Cutting a 3×3 torus into fragments: lower bounds in the attractive Hubbard model

The nine sites have one orbital each, and the 18 bonds are 1–2–3, 4–5–6, 7–8–9, 1–3, 1–4, 1–7, 2–5, 2–8, 3–6, 3–9, 4–6, 4–7, 5–8, 6–9 and 7–9. The Hamiltonian is H = −t Σ hᵢⱼ + U Σ nᵢ↑nᵢ↓, where hᵢⱼ = Σσ (c†ᵢσ cⱼσ + h.c.) hops along a bond. Here t = 1 and U = −2, so energies are in units of t.

We bound E₀, the lowest energy of this finite lattice model with eight electrons, using interacting pieces of at most six sites.

Bounds are rounded outwards (lower ones down, upper ones up, after a tiny safety margin that can shift even round values). Gaps and percentages come from the printed numbers.

From above, the best determinant found gives −17.973 and a Lanczos vector of spin 0 over 15,876 determinants gives E₀ ≤ −18.628, with a hopping energy of −13.6. For a lower bound, put xᵢ = nᵢ − 1 and qᵢ = xᵢ²/2. Since Σxᵢ = −1, the on-site terms equal −2Σqᵢ + 1, and any multiple μ(Σxᵢ + 1) can be subtracted. If H is cut into pieces, E₀ is at least the sum of their lowest eigenvalues, each taken over all electron numbers N and spins S (Anderson's bound).

Start with the triangles and squares. Each term is shared equally among those of the 15 pieces that contain it. Here μ = 0, which leaves a constant of 1. Like pieces share a row.

piece | how many | N, S | energy ≥
−(1/3)(h₁₂ + h₁₃ + h₂₃) − (1/3)(q₁ + q₂ + q₃) | 6 | 2, 0 | −1.6241
−(1/3)(h₁₂ + h₁₄ + h₂₅ + h₄₅) − (1/3)(q₁ + q₂ + q₄ + q₅) | 9 | 4, 0 | −1.7803

So E₀ ≥ 1 − 6×1.6241 − 9×1.7803 = −24.7673. The pieces' ground states disagree: ⟨h₁₂⟩ is 0.98 in {1, 2, 4, 5} but 1.32 in {1, 2, 3} (the symmetry-averaged trial state has 0.76), and ⟨q₁⟩ is 0.304 in {1, 2, 3} but 0.355 in {1, 3, 7, 9} (the trial state has 0.335). Moving a little of a term to the piece where it contributes the higher energy raises the sum.

The next table tunes the shares, then adds a free-electron piece that spans the whole graph (its minimum is −Σ|one-electron levels|), and then lets overlapping pieces trade terms Sᵢ·Sⱼ, xᵢxⱼ and longer hops that cancel in the sum. Each entry has its own tuned μ.

pieces | how many | sites in each | equal | tuned | free piece | trades | gap/hopping energy | seconds
bonds | 18 | 2 | −36.25 | −36.25 | −21.60 | −21.60 | 22% | 0.3
stars (a site and its neighbours) | 9 | 5 | −24.32 | −21.99 | −20.28 | −20.21 | 12% | 1.9
connected triples | 42 | 3 | −29.63 | −24.90 | −20.95 | −20.95 | 17% | 0.8
triangles and squares | 15 | 3–4 | −24.77 | −22.99 | −20.79 | −20.06 | 11% | 1.2
connected sets of four | 81 | 4 | −27.35 | −22.99 | −20.65 | −19.95 | 9.7% | 2.4
fused triangles and squares (joined in pairs where they share a bond) | 6 | 6 | −20.48 | −19.85 | −19.73 | −19.24 | 4.5% | 9.6

For the fused triangles and squares, the three steps remove 34%, 6% and 26% of the equal shares' gap. The triangles and squares end above the stars, although the latter have up to five sites.

Here is a whole certificate on the fused triangles and squares, with the shares from the column “trades” rounded. Here μ = −0.7, which leaves a constant of 1.7. Copies are images under the symmetries of H. A piece's slack is its mean in the symmetry-averaged trial state less its bound.

piece | copies | N, S | energy ≥ | slack
−0.15(h₁₂ + h₁₃ + h₂₃ + h₄₅ + h₄₆ + h₅₆) − 0.4(h₁₄ + h₂₅ + h₃₆) + 0.15(h₁₅ + h₁₆ + h₂₄ + h₂₆ + h₃₄ + h₃₅) − 0.5(q₁ + q₂ + q₃ + q₄ + q₅ + q₆) + 0.25(x₁ + x₂ + x₃ + x₄ + x₅ + x₆) + 0.38(S₁·S₂ + S₁·S₃ + S₂·S₃ + S₄·S₅ + S₄·S₆ + S₅·S₆) − 0.76(S₁·S₄ + S₂·S₅ + S₃·S₆) | 6 | 4, 0 | −3.044 | 0.096
−0.3(h₁₂ + h₁₃ + h₁₄ + h₁₅ + h₁₆ + h₁₇ + h₁₈ + h₁₉ + h₂₃ + h₂₄ + h₂₅ + h₂₆ + h₂₇ + h₂₈ + h₂₉ + h₃₄ + h₃₅ + h₃₆ + h₃₇ + h₃₈ + h₃₉ + h₄₅ + h₄₆ + h₄₇ + h₄₈ + h₄₉ + h₅₆ + h₅₇ + h₅₈ + h₅₉ + h₆₇ + h₆₈ + h₆₉ + h₇₈ + h₇₉ + h₈₉) − 0.3(x₁ + x₂ + x₃ + x₄ + x₅ + x₆ + x₇ + x₈ + x₉) | 1 | free | −2.701 | 0.062

So E₀ ≥ 1.7 − 6×3.044 − 2.701 = −19.265. The slacks of all copies add up to 0.638, which is this certificate's gap up to rounding, and 90% of that lies in the piece on {1, 2, 3, 4, 5, 6} and its images. The best entry in the table of all the cuts gives −19.24 ≤ E₀ ≤ −18.628.